Intensity-dependent Rabi model with a Kerr term: can a converged truncation be trusted?

A doublet (σz = ±1, σ₊ = σ₋† = |↑⟩⟨↓|) couples to an untruncated oscillator a. In units of a's quantum,
H = a†a + 10σz + 0.001a†²a² + 0.6(a√(a†a) + √(a†a)a†)(σ₊ + σ₋).
Among the states that H connects to |0,↓⟩ (no quanta), the lowest level seems to settle when a few are kept. Is that plateau the sector's ground energy?

Bounds are rounded outwards (lower ones down, upper ones up). Gaps and percentages come from the printed numbers.

a√(a†a)σ₊ annihilates |0,↓⟩, and √(a†a)a†σ₊ and √(a†a)a†σ₋ alternately generate |0,↓⟩, |1,↑⟩, |2,↓⟩, |3,↑⟩, |4,↓⟩, …. In this chain d(n) = ⟨n|H|n⟩ and β(n) = ⟨n−1|H|n⟩², counting sites from 0.
|2j,↓⟩: d(2j) = 2j − 10 + 0.001(2j)(2j−1) = 0.004j² + 1.998j − 10, β(2j) = 0.36(2j)².
|2j+1,↑⟩: d(2j+1) = (2j+1) + 10 + 0.001(2j+1)(2j) = 0.004j² + 2.002j + 11, β(2j+1) = 0.36(2j+1)².
Thus d = −10, 11, −7.998, 13.006, −5.988, 15.02, −3.97, 17.042, … and β = 0, 0.36, 1.44, 3.24, 5.76, 9, 12.96, 17.64, ….

Cut after sites 1, 2, 3, 4, 6 and 8, the chain gives the upper bounds −10.01712888, −10.01772983, −10.01777651, −10.01777986, −10.01778025 and −10.01778026.

Further along, a flat wave of alternating sign has about this energy:
n | (d(n) + d(n+1))/2 | β(n+1) | β(n+2) | mean d minus both √β
2 | 2.504 | 3.24 | 5.76 | −1.70
4 | 4.516 | 9 | 12.96 | −2.08
10 | 10.6 | 43.56 | 51.84 | −3.20
20 | 20.9 | 158.76 | 174.24 | −4.90
40 | 42.1 | 605.16 | 635.04 | −7.70
100 | 110.5 | 3672.36 | 3745.44 | −11.3
200 | 240.5 | 14544.36 | 14689.44 | −1.30
400 | 560.5 | 57888.36 | 58177.44 | 78.7

For any weight q > 0, a link can lower the energy by at most qψ(n)² + (β/q)ψ(n−1)², by a completed square. So H ≥ diag R, with R(n) = d(n) − q(n) − β(n+1)/q(n+1) and q(0) = 0. The weights q(2j) = 0.64(2j) and q(2j+1) = 0.75(2j+1) give
R(2j) = 0.004j² + 1.998j − 10 − 0.64(2j) − 0.48(2j+1) = 0.004j² − 0.242j − 10.48,
R(2j+1) = 0.004j² + 2.002j + 11 − 0.75(2j+1) − 0.5625(2j+2) = 0.004j² − 0.623j + 9.125.
So the lowest energy is E ≥ R(157) = −15.133.

Now keep up to 161 sites exact. For the tail, q(2j) = 0.6(2j) and q(2j+1) = 0.64(2j+1) give
R(2j) = 0.004j² + 1.998j − 10 − 0.6(2j) − 0.5625(2j+1) = 0.004j² − 0.327j − 10.5625,
R(2j+1) = 0.004j² + 2.002j + 11 − 0.64(2j+1) − 0.6(2j+2) = 0.004j² − 0.478j + 9.16.
Positive Schur pivots on those sites prove each lower bound. With S = d(0) − E ≈ 0.880:
last site kept | lower (pivots) | upper (chain cut there) | gap/S | time
20 | −17.25 (tail) | −10.01 | 8.2 | 5 ms
39 | −17.25 (tail) | −10.01 | 8.2 | 6 ms
65 | −17.25 (tail) | −10.01 | 8.2 | 7 ms
94 | −17.05 (tail) | −10.34 | 7.6 | 10 ms
126 | −15.11 (tail) | −10.86 | 4.8 | 10 ms
160 | −10.8799534 | −10.8799506 | 3.2e-6 | 20 ms
(tail): set by the least R further out.

So the plateau is misleading: E lies at least 0.8621 below −10.01778026. The last trial state peaks on site 96, |96,↓⟩, with ⟨a†a⟩ ≈ 97.7 and ⟨σz⟩ ≈ −0.086, where the chain cut after site 8 has ⟨a†a⟩ ≈ 0.00161 and ⟨σz⟩ ≈ −0.998 (uncertified). The first bound is short by 483% of S.